Carrying a lower bound's operators from one geometry to the next: two S–F σ bonds and one lone pair of sulfur difluoride with its F1–S–F3 angle at 115°

Sulfur difluoride (F₂S, SMILES FSF, with its heavy atoms numbered from the left), with its F1–S–F3 angle set to 115°. Bond lengths in Å: F1–S, S–F3 1.63. We keep 6 electrons in 5 localized RHF/cc-pVDZ orbitals, and freeze the other 28. Filled in the mean field: 1 = σ(F1–S), 2 = σ(S–F3), 3 = p(S). Empty: 4 = σ*(F1–S), 5 = σ*(S–F3).

Let a_p and b_p remove an up and a down electron from orbital p, and E_pq = a_p†a_q + b_p†b_q. Then H = Σ h_pq E_pq + ½ Σ (pq|rs) (E_pq E_rs − δ_qr E_ps) is defined by these rounded integrals, with h_pq = h_qp and (pq|rs) = (qp|rs) = (rs|pq). Any others are set to zero. That can drop small repulsion integrals, apart from their mean field, which we add to h. With that and the rounding, this H is only a model of the active space. Energies are in millihartree.
h11 = −3188, h22 = −3188, h33 = −2408, h44 = −2294, h55 = −2294, h12 = −17, h14 = 46, h15 = −12, h24 = 12, h25 = −46, h45 = 80
(11|11) = 843, (11|22) = 285, (11|33) = 369, (11|44) = 567, (11|55) = 350, (22|22) = 843, (22|33) = 369, (22|44) = 350, (22|55) = 567, (33|33) = 499, (33|44) = 406, (33|55) = 406, (44|44) = 490, (44|55) = 388, (55|55) = 490
(12|12) = 2, (13|13) = 10, (14|14) = 149, (15|15) = 8, (23|23) = 10, (24|24) = 8, (25|25) = 149, (34|34) = 25, (35|35) = 25, (45|45) = 24
(11|12) = −4, (11|14) = 165, (11|15) = −15, (11|24) = −15, (11|25) = 53, (11|45) = −18, (22|12) = −4, (22|14) = −53, (22|15) = 15, (22|24) = 15, (22|25) = −165, (22|45) = −18, (33|12) = 3, (33|14) = −62, (33|15) = 3, (33|24) = −3, (33|25) = 62, (33|45) = 3, (44|14) = 38, (44|15) = −4, (44|24) = −8, (44|25) = 47, (44|45) = −5, (55|14) = −47, (55|15) = 8, (55|24) = 4, (55|25) = −38, (55|45) = −5
(12|14) = −6, (12|15) = 3, (12|24) = −3, (12|25) = 6, (12|45) = −5, (13|34) = −14, (13|35) = 2, (14|15) = −12, (14|25) = −11, (14|45) = −3, (15|24) = −4, (15|45) = −10, (23|34) = −2, (23|35) = 14, (24|25) = −12, (24|45) = 10, (25|45) = 3, (34|35) = −3

E₀ is the lowest energy of this finite-basis H for 6 electrons with total spin 0. ⟨H⟩ is linear in the moments γ_pq = ⟨E_pq⟩ and Γ(pq|rs) = ⟨E_pq E_rs⟩ − δ_qr γ_ps, the spin-free one- and two-electron reduced density matrices (RDMs). As H is real, we can take the state to be real, with γ_pq = γ_qp and Γ(pq|rs) = Γ(rs|pq) = Γ(qp|sr). Minimizing ⟨H⟩ over all values of the moments that meet a chosen set of necessary conditions is a semidefinite program, and gives a lower bound (the variational 2-RDM method, or bootstrap).

Our operators are the excitations E_pq, the triplet excitations M_pq = √6 b_p†a_q, the singlet pairs S_pq = b_q a_p + b_p a_q, the triplet pairs T_pq = √6 a_q a_p, the hole pairs S† and T†, and c_p = √2 a_p and c†. The square roots only clear fractions. Averaging a state over all directions of its spin leaves γ and Γ unchanged, so we always do so, for trial states too. Then γ and Γ determine the averages of our operators' products. Normal ordering gives
⟨E_pq†E_rs⟩ = δ_pr γ_qs + Γ(qp|rs)
⟨M_pq†M_rs⟩ = 3δ_pr γ_qs − Γ(qp|rs) − 2Γ(qs|rp)
⟨S_pq†S_rs⟩ = Γ(pr|qs) + Γ(ps|qr)
For holes, add 2δ_pq w_rs + 2δ_rs w_pq − δ_ps w_rq − δ_rq w_ps to each Γ(pq|rs), where w = δ − γ.

The N-representability conditions that we impose are:
- Sum rules, two for the number of electrons and one for the total spin: Σ γ_pp = 6, Σ_r Γ(pq|rr) = 5γ_pq and Σ_r Γ(pr|rq) = −γ_pq.
- Box bounds: 0 ≤ γ_pp ≤ 2, 0 ≤ Γ(pp|qq) ≤ 4, and any other γ is within ±1 and Γ within ±2.
- ⟨A†A⟩ ≥ 0 for each single operator A above.
- The square O†O has ⟨O†O⟩ ≥ 0 for every real combination O of the operators in a chosen basis, so that their moment matrix ⟨A†B⟩ is positive semidefinite. It has a block for each type of operator, and the constant 1 counts as type E. Complete blocks give the P (S, T), Q (S†, T†) and G (E, M) conditions.

This H is small enough to diagonalize, so we do that first. To make a trial state, we take the main kets of the exact lowest state, and optimize and round their amplitudes. This trial state, which we don't normalize, gives an upper bound. In its kets, pq creates the singlet pair a_p†b_q† + a_q†b_p†, and pp creates a_p†b_p†.
ψ = 500|11 22 33⟩ − 42|11 33 55⟩ − 42|22 33 44⟩ − 17|11 22 44⟩ − 17|11 22 55⟩ + 4|11 22 45⟩ + 4|11 25 33⟩ + 4|11 33 45⟩ − 4|14 22 33⟩ + 4|22 33 45⟩ + 4|33 44 55⟩ − 2|12 33 45⟩ + |11 44 55⟩ + |14 25 33⟩ + |22 44 55⟩
Its energy is U ≈ −11362.195, and its correlation energy, counted from its first ket, is 27. The orbitals hold 1.99, 1.99, 2.00, 0.02 and 0.02 electrons, each rounded separately. By the gap we mean U minus the lower bound, and by a gain or loss a rise or fall of the lower bound. We also solve with complete blocks beforehand, and use that bound and E₀ to judge our progress and decide when to stop.

We start from 47 operators, and add 4 by a quick search that, after each solve, takes the candidate with the highest estimated gain per operator. That gives this basis:
Complete blocks: c, c†
Block E: 1, E11, E14, E22, E25, E33, E41, E44, E52, E55
Block M: M11, M12, M14, M15, M22, M24, M25, M33, M41, M44, M52, M54, M55
Block S: S11, S14, S22, S25, S33, S44, S55
Block S†: S11†, S14†, S22†, S25†, S33†, S44†, S55†
Block T: T14, T25
Block T†: T14†, T25†
The bound is then −11417.4.

At each step we look for single operators or small groups that would rule out the current minimizer, and shortlist them, mainly by cheap estimates that use ψ. We try each candidate by solving again, and keep the one that raises the bound most per operator. Those that we show or work through are picked afterwards: the winner, and a sample that favours large gains and violations. Choices are made before rounding, and ties or very near ties are broken arbitrarily. Gains, losses and computed bounds follow from the rounded gaps, so a very small gain or loss shows as zero. Moments, matrix entries, weights and other diagnostics are each rounded from unrounded values, so they can disagree in the last digits, or show as zero when small. Numbers are computed in floating point unless they are called proved. Proved bounds are rounded outwards, and the windows between them come from the printed numbers, as do percentages. By the minimizer we mean the optimal moments, taken near their analytic centre if they aren't unique.

The dual solution is a certificate: it writes ⟨H⟩ as the bound plus nonnegative terms, such as weighted squares. A term's slack is its value in ψ, so the slacks add up to the gap and show where the bound, or ψ, falls short. In a tight certificate, an operator's square can therefore have a large weight only if the operator nearly annihilates ψ. A certificate's split into squares isn't unique, so squares that we quote in different places can come from different splits. In tables, O combines the new operators, and perhaps some already in the basis, so that its square has a negative average at the minimizer.

Step 1. The gap is 55.2. We try 32 candidates, and show 7.
Terms with most slack, taking at most one from each block: 6.0(2 − Γ(34|35)) has 12; the square of M12 − 0.61 M24 + 0.45 M54 + 0.26 M15 + … with weight 58 has 9; 4.0(2 + Γ(13|53)) has 8.
The off-diagonal moments that lower the minimizer's energy most, relative to ψ, are Γ(14|14) = −0.26 (−0.17 in ψ; coefficient 149 in ⟨H⟩, counting every term with this moment), Γ(34|35) = 2 (0.02 in ψ; coefficient −6 in ⟨H⟩), Γ(11|14) = −0.045 (−0.016 in ψ; coefficient 330 in ⟨H⟩) and Γ(11|15) = 0.27 (0.00 in ψ; coefficient −30 in ⟨H⟩).
add | O | ⟨O†O⟩ | in ψ | gain
M23, M34 | M23 + M34 | −12 | 0.1 | 7.9
M45 | M25 − M45 | −1.4 | 0.09 | 10.7
S15, S45 | S15 + S33 − S45 | −12 | 3.9 | 30.6
S45 | S45 − 0.6 S33 | −3.3 | 1.4 | 18.4
S15† | S15† + S33† | −8.0 | 0.02 | 18.8
S24† | S24† − S33† | −8.0 | 0.02 | 11.3
S45† | S33† − 0.8 S45† | −5.1 | 1.2 | 21.6
We keep S45†, which puts a singlet pair into σ*(F1–S) and σ*(S–F3).

Step 2. The gap is 33.6. We try 32 candidates, and show 9.
Terms with most slack: the square of M12 + 0.36 M54 − 0.34 M24 + 0.23 M11 + … with weight 53 has 9; 4.0(2 + Γ(13|53)) has 8.
(a) The minimizer has Γ(15|22) = −0.49 (0.00 in ψ; coefficient 30 in ⟨H⟩), γ15 = 0.13 (0.00 in ψ; coefficient −24 in ⟨H⟩), γ11 = 1.97, γ55 = 0.02, Γ(11|22) = 3.90, Γ(12|21) = −1.95, Γ(12|25) = 0.25, Γ(22|55) = 0.01 and Γ(25|52) = 0.00. For O = M21 − M25,
⟨O†O⟩ = [3γ11 − 2Γ(11|22) − Γ(12|21)] + [3γ55 − 2Γ(22|55) − Γ(25|52)] − 2[3γ15 − Γ(12|25) − 2Γ(15|22)] = 0.06 + 0.04 − 2.24 = −2.14, against 0.09 in ψ.
Adding M21 gains 13.0.
(b) The minimizer has Γ(13|53) = −2 (0.00 in ψ; coefficient 4 in ⟨H⟩), γ33 = 1.99, Γ(11|55) = 0.04, Γ(15|51) = −0.01 and Γ(33|33) = 1.99. For O = S15† + S33†,
⟨O†O⟩ = [2 − γ11 − γ55 + Γ(11|55) + Γ(15|51)] + [4 − 4γ33 + 2Γ(33|33)] + 4Γ(13|53) = 0.04 + 0.02 − 8.00 = −7.94, against 0.02 in ψ.
Adding S15† would constrain Γ(13|53), whose box-bound term has slack 8.0. It gains 15.6.
(c) For O = S15 + 0.6 S33,
⟨O†O⟩ = [Γ(11|55) + Γ(15|51)] + 0.72Γ(33|33) + 2.4Γ(13|53) = 0.03 + 1.43 − 4.80 = −3.34, against 1.5 in ψ.
Adding S15 would constrain Γ(13|53), whose box-bound term has slack 8.0. It gains 9.3.
Gains from other candidates: E13 and E35 → 8.0; E23 and E34 → 8.0; M23 and M34 → 8.0; S24 → 9.8; S45 → 3.3; S24† → 9.0.
We keep S15†, which puts a singlet pair into σ(F1–S) and σ*(S–F3). Since S15† puts an electron into the nearly full σ(F1–S), it nearly annihilates ψ, and its square averages to only 0.014 there. The new certificate has S15† in the square of S22† + 0.51 S15† − 0.28 S11† + 0.011 S33† + …, with weight 173, and its cross terms with S15† supply all of the coefficient 4 of Γ(13|53) in ⟨H⟩.

Steps 3 to 5, showing only what we keep:
step | gap | add | O | ⟨O†O⟩ | in ψ | gain
3 | 17.99 | S24† | S24† − S33† | −8.0 | 0.02 | 9.92
4 | 8.07 | M21 | M21 − M25 | −1.1 | 0.09 | 4.25
5 | 3.82 | M45 | M25 − M45 | −0.80 | 0.092 | 2.25

With 5 operators added, the gap is 1.571. We stop here, and accept this gap against the 0.676 that complete blocks would leave. We try removing each operator in turn, and drop 17 that add little. We keep these, with a gap of 1.588:
Block E: E11, E14, E22, E25, E41, E44, E52, E55
Block M: all but M13, M23, M31, M32, M33, M34, M35, M42, M43, M51 and M53
Block S: S11, S14, S22, S25, S33, S44, S55
Block S†: all but S12†, S13†, S23†, S34† and S35†

The sum-of-squares certificate for the conditions that we chose, rounded to rational numbers and verified in exact arithmetic, proves E₀ ≥ −11363.784. These are some of its main squares:
weight | operator | slack
176 | S11† + 0.09 S44† − 0.03 S45† + 0.03 S33† + … | 0.08
176 | S22† + 0.09 S55† − 0.03 S45† + 0.03 S33† + … | 0.08
164 | E14 + 0.09 E41 + 0.07 E55 − 0.05 E25 + … | 0.13
163 | E25 + 0.09 E52 − 0.08 E44 + 0.05 E55 + … | 0.13
To see why S11† and S44† go together, note that S11†|22 33 44⟩ = S44†|11 22 33⟩. These kets have amplitudes −42 and 500 in ψ, so they cancel in S11† + 0.084 S44†. Its square averages to 0.00051 in ψ, against 0.029 for S11† alone.
Note that S22†|11 33 55⟩ = S55†|11 22 33⟩. These kets have amplitudes −42 and 500 in ψ, so they cancel in S22† + 0.084 S55†. Its square averages to 0.00051 in ψ, against 0.029 for S22† alone.
Note that E14|22 33 44⟩ = E41|11 22 33⟩. These kets have amplitudes −42 and 500 in ψ, so they cancel in E14 + 0.084 E41. Its square averages to 0.00051 in ψ, against 0.015 for E14 alone.

With the trial state, we have proved −11363.784 ≤ E₀ ≤ −11362.194, a window of 1.590, or 5.9% of ψ's correlation energy. Our earlier diagonalization gave E₀ ≈ −11362.270, so the lower bound is off by 1.514 and the upper by 0.076.

The next geometry: 6 electrons in 5 orbitals of sulfur difluoride with its F1–S–F3 angle at 155°. The orbitals are now 1 = σ(F1–S), 2 = σ(S–F3), 3 = px(S), 4 = pz(S), 5 = σ*(F1–S–F3). We number each geometry's orbitals to match the last as well as we can, by their names, integrals and mean-field density, and carry each operator over by those numbers. H now has these integrals:
h11 = −3046, h22 = −3046, h33 = −2392, h44 = −2372, h55 = −2157, h12 = 61, h14 = −7, h15 = 34, h24 = −7, h25 = −34
(11|11) = 852, (11|22) = 242, (11|33) = 361, (11|44) = 420, (11|55) = 457, (22|22) = 852, (22|33) = 361, (22|44) = 420, (22|55) = 457, (33|33) = 501, (33|44) = 409, (33|55) = 410, (44|44) = 449, (44|55) = 412, (55|55) = 460
(13|13) = 7, (14|14) = 62, (15|15) = 79, (23|23) = 7, (24|24) = 62, (25|25) = 79, (34|34) = 26, (35|35) = 22, (45|45) = 36
(11|12) = −4, (11|14) = −120, (11|15) = 127, (11|24) = 31, (11|25) = 42, (11|45) = −85, (22|12) = −4, (22|14) = 31, (22|15) = −42, (22|24) = −120, (22|25) = −127, (22|45) = 85, (33|12) = −5, (33|14) = 36, (33|15) = −44, (33|24) = 36, (33|25) = 44, (44|14) = 17, (44|15) = −11, (44|24) = 17, (44|25) = 11, (55|12) = −5, (55|14) = −6, (55|15) = −3, (55|24) = −6, (55|25) = 3
(12|15) = 3, (12|25) = −3, (13|34) = 8, (13|35) = −9, (14|15) = −63, (14|24) = 6, (14|25) = 2, (14|45) = 17, (15|24) = −2, (15|25) = −2, (15|45) = −21, (23|34) = 8, (23|35) = 9, (24|25) = 63, (24|45) = −17, (25|45) = −21

As before, we first diagonalize H, solve with complete blocks, and make a trial state:
ψ = 500|11 22 33⟩ − 46|11 22 44⟩ − 21|11 33 44⟩ − 21|22 33 44⟩ − 19|11 33 45⟩ − 19|11 33 55⟩ + 19|22 33 45⟩ − 19|22 33 55⟩ − 10|11 22 55⟩ + 7|11 24 33⟩ + 7|14 22 33⟩ + 4|11 25 33⟩ + 4|12 33 44⟩ − 4|15 22 33⟩ + 3|33 44 55⟩
Its energy is U ≈ −10958.737, and its correlation energy, counted from its first ket, is 24. The orbitals hold 1.99, 1.99, 1.98, 0.03 and 0.01 electrons.

With the same 39 operators, the bound is −10965.64 and the gap is 6.90. This is what removing some of them would lose, for the last H and for this one:
operator | loss before | loss now
E11 | 0.108 | 0.01
M14 | 11.88 | 15.64
M41 | 1.46 | 23.4
M44 | 9.58 | 13.12
M55 | 9.58 | 24.9
S22 | 0.599 | 1.11
S11† | 19.73 | 42.0
S14† | 2.49 | 8.98
S24† | 8.29 | 38.6

If a square averages to −v at the minimizer, forcing it up to zero should raise the bound by about kv²/2, where k is its stiffness. A new operator often gains more than that, since it allows other squares too. One extra solve gives the stiffness of every square: 1/k = gᵀ(∇²Φ)⁻¹g, where g is the gradient of that average with respect to the independent moments, and Φ = −μ Σ log det is the interior-point solver's barrier, summed over the blocks and scalar inequalities, at the central path's point with μ = gap/200. These estimates can be a poor guide, so we leave them out at steps where box bounds account for much of the gap, and out of a step's table, or its set of worked examples, if that has an estimate far above the gap.

Step 1. The gap is 6.90. We try 23 candidates, and show 12.
Terms with most slack: the square of M55 − 0.25 M44 − 0.16 M15 − 0.11 M11 + … with weight 67 has 2.0; the square of S11† − 0.68 S22† + 0.17 S25† − 0.16 S14† + … with weight 210 has 0.7; the square of E25 + 0.33 E14 − 0.22 E44 + 0.14 E55 + … with weight 38 has 0.5.
(a) The minimizer has Γ(15|44) = −0.05 (0.00 in ψ; coefficient −22 in ⟨H⟩) and Γ(11|44) = 0.080 (0.047 in ψ). For A = M14, B = M54 and C = M42,
⟨A†A⟩ = 3γ44 − 2Γ(11|44) − Γ(14|41) = 0.0524
⟨A†B⟩ = −Γ(14|45) − 2Γ(15|44) = 0.0703, ⟨B†B⟩ = 3γ44 − 2Γ(44|55) − Γ(45|54) = 0.138
⟨A†C⟩ = −3Γ(14|24) = 0.367, ⟨B†C⟩ = −3Γ(24|54) = 0.00, ⟨C†C⟩ = 3γ22 − 2Γ(22|44) − Γ(24|42) = 5.82
So O = A − 0.5B − 0.06C has ⟨O†O⟩ = −0.0065, against 0.057 in ψ.
Adding M42 would give the enlarged matrix the lowest eigenvalue −0.038, whose eigenvector's square has stiffness 880, which suggests a gain of 0.64. It gains 0.69.
(b) The minimizer has Γ(15|44) = −0.05 (0.00 in ψ; coefficient −22 in ⟨H⟩) and Γ(45|54) = −0.014 (0.006 in ψ; coefficient 36 in ⟨H⟩). For A = S45, B = S14, C = S11 and D = S22,
⟨A†A⟩ = Γ(44|55) + Γ(45|54) = 0.012
⟨A†B⟩ = Γ(14|45) + Γ(15|44) = −0.021, ⟨B†B⟩ = Γ(11|44) + Γ(14|41) = 0.043
⟨A†C⟩ = 2Γ(14|15) = 0.19, ⟨B†C⟩ = 2Γ(11|14) = 0.07, ⟨C†C⟩ = 2Γ(11|11) = 3.96
⟨A†D⟩ = 2Γ(24|25) = −0.19, ⟨B†D⟩ = 2Γ(12|42) = 0.00, ⟨C†D⟩ = 2Γ(12|12) = 0.00, ⟨D†D⟩ = 2Γ(22|22) = 3.96
So O = A + 0.4B − 0.05C + 0.05D has ⟨O†O⟩ = −0.019, against 0.0047 in ψ.
Adding S45 would give eigenvalue −0.017 and stiffness 3300, so we expect 0.48. It gains 0.94.
Gains from other candidates: E15 → 0.76; E15 and E33 → 0.87; E24 → 0.30; E24 and E42 → 0.88; E33 → 0.16; E42 → 0.44; M31, M32 and M35 → 0.95; M51 → 0.92; S12 → 0.00; S12† → 0.17.
We keep S45, which takes a singlet pair from pz(S) and σ*(F1–S–F3). Note that S45|22 33 45⟩ = S11|11 22 33⟩. These kets have amplitudes 19 and 500 in ψ, so they cancel in S45 − 0.038 S11. Its square averages to 0.0057 in ψ, against 0.011 for S45 alone. The new certificate has S45 in the square of S45 + 0.23 S14 − 0.14 S25 − 0.05 S11 + …, with weight 108, and its cross terms with S45 supply −21 of the coefficient −126 of Γ(14|15) in ⟨H⟩.

Step 2. The gap is 5.96. We try 24 candidates, and show 12.
Slack in each block or other part of the certificate, leaving out any that rounds to zero: single operators 0.1, E 0.4, M 4.0, S 0.5, S† 1.0.
(a) The minimizer has Γ(14|24) = −0.12 (−0.02 in ψ; coefficient 12 in ⟨H⟩) and Γ(11|44) = 0.068 (0.047 in ψ). For A = M14, B = M24, C = M41 and D = M42,
⟨A†A⟩ = 3γ44 − 2Γ(11|44) − Γ(14|41) = 0.047
⟨A†B⟩ = −2Γ(12|44) − Γ(14|42) = 0.001, ⟨B†B⟩ = 3γ44 − 2Γ(22|44) − Γ(24|42) = 0.049
⟨A†C⟩ = −3Γ(14|14) = 0.25, ⟨B†C⟩ = −3Γ(14|24) = 0.36, ⟨C†C⟩ = 3γ11 − 2Γ(11|44) − Γ(14|41) = 5.85
⟨A†D⟩ = −3Γ(14|24) = 0.36, ⟨B†D⟩ = −3Γ(24|24) = 0.28, ⟨C†D⟩ = 3γ12 − 2Γ(12|44) − Γ(14|42) = 0.00, ⟨D†D⟩ = 3γ22 − 2Γ(22|44) − Γ(24|42) = 5.84
So O = A + B − 0.1C − 0.1D has ⟨O†O⟩ = −0.035, against 0.047 in ψ.
Adding M42 would give eigenvalue −0.029 and stiffness 1400, so we expect 0.59. It gains 0.74.
(b) The minimizer has Γ(14|24) = −0.12 (−0.02 in ψ; coefficient 12 in ⟨H⟩) and Γ(34|34) = −0.23 (−0.18 in ψ; coefficient 26 in ⟨H⟩). For A = S12†, B = S33† and C = S44†,
⟨A†A⟩ = 2 − γ11 − γ22 + Γ(11|22) + Γ(12|21) = 0.014
⟨A†B⟩ = 2Γ(13|23) = 0, ⟨B†B⟩ = 4 − 4γ33 + 2Γ(33|33) = 0.057
⟨A†C⟩ = 2Γ(14|24) = −0.24, ⟨B†C⟩ = 2Γ(34|34) = −0.47, ⟨C†C⟩ = 4 − 4γ44 + 2Γ(44|44) = 3.89
So O = A + 0.9B + 0.2C has ⟨O†O⟩ = −0.049, against 0.049 in ψ.
Adding S12† would give eigenvalue −0.030 and stiffness 0.0043, so we expect less than 0.01. It gains 0.25.
Gains from other candidates: the constant → 0.08; E15, E24 and E42 → 1.28; E24 → 0.39; E24, E42 and E51 → 1.18; E42 → 0.40; E51 → 0.11; E54 → 0.15; M51 → 0.63; S15 → 0.40; T13† and T35† → 0.32.
We keep M42, which moves an electron from σ(S–F3) to pz(S) and flips its spin. Note that M24|11 33 44⟩ = −M42|11 22 33⟩. These kets have amplitudes −21 and 500 in ψ, so they cancel in M24 − 0.042 M42. Its square averages to 0.0090 in ψ, against 0.019 for M24 alone.

Steps 3 and 4, showing only what we keep:
step | gap | add | O | ⟨O†O⟩ | in ψ | gain
3 | 5.22 | M51 | M55 − 0.9 M15 + 0.7 M14 + 0.1 M51 − 0.07 M41 | −0.018 | 0.024 | 0.73
4 | 4.49 | E15, E42 | E15 − E25 − 0.8 E14 − 0.1 E41 − 0.1 E42 − 0.1 E52 | −0.033 | 0.028 | 0.67

With 5 operators added, the gap is 3.82. We stop here, and accept this gap against the 1.997 that complete blocks would leave. We try removing each operator in turn, and drop E11, E14, E22, E55 and S25, which add little. The gap is then 4.01.

The sum-of-squares certificate for the conditions that we chose, rounded to rational numbers and verified in exact arithmetic, proves E₀ ≥ −10962.75. These are some of its main squares:
weight | operator | slack
261 | S11† + 0.29 S15† − 0.28 S14† − 0.08 S45† + … | 0.22
261 | S22† − 0.29 S24† − 0.24 S25† + 0.08 S45† + … | 0.18
112 | S45 + 0.11 S14 − 0.04 S11 + 0.04 S22 + … | 0.07
56 | S55 + 0.62 S44 + 0.08 S33 + 0.07 S11 + … | 0.13
Since S11† puts an electron into the nearly full σ(F1–S), it nearly annihilates ψ, and its square averages to only 0.024 there.

With the trial state, we have proved −10962.75 ≤ E₀ ≤ −10958.73, a window of 4.02, or 17% of ψ's correlation energy. Our earlier diagonalization gave E₀ ≈ −10958.94, so the lower bound is off by 3.81 and the upper by 0.21.

The next geometry: 6 electrons in 5 orbitals of sulfur difluoride with its F1–S–F3 angle at 180°. H now has these integrals:
h11 = −3199, h22 = −3199, h33 = −2397, h44 = −2395, h55 = −2186, h12 = 82, h15 = 13, h25 = −13
(11|11) = 948, (11|22) = 232, (11|33) = 358, (11|44) = 384, (11|55) = 479, (22|22) = 948, (22|33) = 358, (22|44) = 384, (22|55) = 479, (33|33) = 503, (33|44) = 415, (33|55) = 411, (44|44) = 442, (44|55) = 408, (55|55) = 462
(12|12) = 4, (13|13) = 6, (14|14) = 9, (15|15) = 102, (23|23) = 6, (24|24) = 9, (25|25) = 102, (34|34) = 24, (35|35) = 22, (45|45) = 20
(11|12) = 14, (11|15) = 178, (11|25) = 61, (22|12) = 14, (22|15) = −61, (22|25) = −178, (33|12) = −14, (33|15) = −46, (33|25) = 46, (44|12) = −7, (44|15) = −22, (44|25) = 22, (55|12) = −2, (55|15) = 2, (55|25) = −2
(12|15) = 13, (12|25) = −13, (13|23) = −3, (13|35) = −9, (14|45) = −3, (15|25) = 7, (23|35) = 9, (24|45) = 3

As before, we first diagonalize H, solve with complete blocks, and make a trial state:
ψ = 500|11 22 33⟩ − 86|11 22 44⟩ − 21|11 33 55⟩ − 21|22 33 55⟩ − 9|11 22 55⟩ + 4|11 44 55⟩ + 4|12 33 55⟩ + 4|22 44 55⟩ + 3|11 25 33⟩ − 3|11 25 44⟩ − 3|15 22 33⟩ + 3|15 22 44⟩
Its energy is U ≈ −11444.065, and its correlation energy, counted from its first ket, is 13.1. The orbitals hold 2.00, 2.00, 1.94, 0.06 and 0.01 electrons, each rounded separately.

With the same 39 operators, the bound is −11457.40 and the gap is 13.33. This is what removing some of them would lose, for the last H and for this one:
operator | loss before | loss now
M12 | 0.42 | 5.14
M24 | 5.73 | 0.02
M25 | 47.5 | 16.8
S55 | 2.30 | 3.56
S22† | 27.1 | 10.38
S24† | 37.0 | 0.01

Step 1. The gap is 13.33. We try 20 candidates, and show 6.
Slack by part: box bounds 12.0, E 0.5, M 0.4, S 0.1, S† 0.3.
Terms with most slack: 6.0(2 − Γ(13|23)) has 12.0.
(a) The minimizer has Γ(13|23) = 2 (0.00 in ψ; coefficient −6 in ⟨H⟩). For A = M23 and B = M31,
⟨A†A⟩ = 3γ33 − 2Γ(22|33) − Γ(23|32) = 0.00
⟨A†B⟩ = −3Γ(13|23) = −6, ⟨B†B⟩ = 3γ11 − 2Γ(11|33) − Γ(13|31) = 0.18
So O = A + B has ⟨O†O⟩ = −12, against 0.2 in ψ.
Adding M23 and M31 would constrain Γ(13|23), whose box-bound term has slack 12.0. They gain 11.95, though neither helps alone.
(b) The minimizer has Γ(13|23) = 2 (0.00 in ψ; coefficient −6 in ⟨H⟩), γ11 = 1.99, γ33 = 1.93, Γ(13|31) = −1.93 and Γ(23|32) = −1.93. For O = E23 − E31,
⟨O†O⟩ = [γ33 + Γ(23|32)] + [γ11 + Γ(13|31)] − 2Γ(13|23) = 0.00 + 0.06 − 4.00 = −3.94, against 0.06 in ψ.
Adding E23 and E31 would constrain Γ(13|23), whose box-bound term has slack 12.0. They gain 11.95, though neither helps alone.
Gains from other candidates: E13 and E32 → 11.96; M13 and M32 → 11.96; S12 → 5.97; S12† → 12.02.
We keep S12†, which puts a singlet pair into σ(F1–S) and σ(S–F3).

With 1 operator added, the gap is 1.314. We stop here, and accept this gap against the 0.565 that complete blocks would leave. We try removing each operator in turn, and drop 10 that add little. We keep these, with a gap of 1.372:
Block E: E15, E25, E44, E52
Block M: M11, M12, M15, M21, M22, M25, M44, M45, M51, M54, M55
Block S: S11, S22, S33, S44, S55
Block S†: all but S13†, S23†, S34†, S35† and S45†

The sum-of-squares certificate for the conditions that we chose, rounded to rational numbers and verified in exact arithmetic, proves E₀ ≥ −11445.437. These are some of its main squares:
weight | operator | slack
234 | S22† + 0.49 S11† − 0.4 S25† − 0.08 S15† + … | 0.06
185 | S55 + 0.05 S11 + 0.04 S22 + 0.04 S44 + … | 0.13
114 | S11† + 0.96 S25† + 0.06 S55† + 0.03 S33† + … | 0.09
58 | M21 + 0.92 M12 + 0.55 M22 + 0.51 M11 + … | 0.01

With the trial state, we have proved −11445.437 ≤ E₀ ≤ −11444.064, a window of 1.373, or 10% of ψ's correlation energy. Our earlier diagonalization gave E₀ ≈ −11444.144, so the lower bound is off by 1.293 and the upper by 0.080.

Here is a summary, with the gap that each H has if we give it the final basis, or complete blocks:
F1–S–F3 in degrees | gap at first | added | dropped | kept | gap then | with the final basis | with complete blocks
115 | 55.2 | 5 | 17 | 39 | 1.588 | 346 | 0.676
155 | 6.90 | 5 | 5 | 39 | 4.01 | 621 | 1.997
180 | 13.33 | 1 | 10 | 30 | 1.372 | 1.372 | 0.565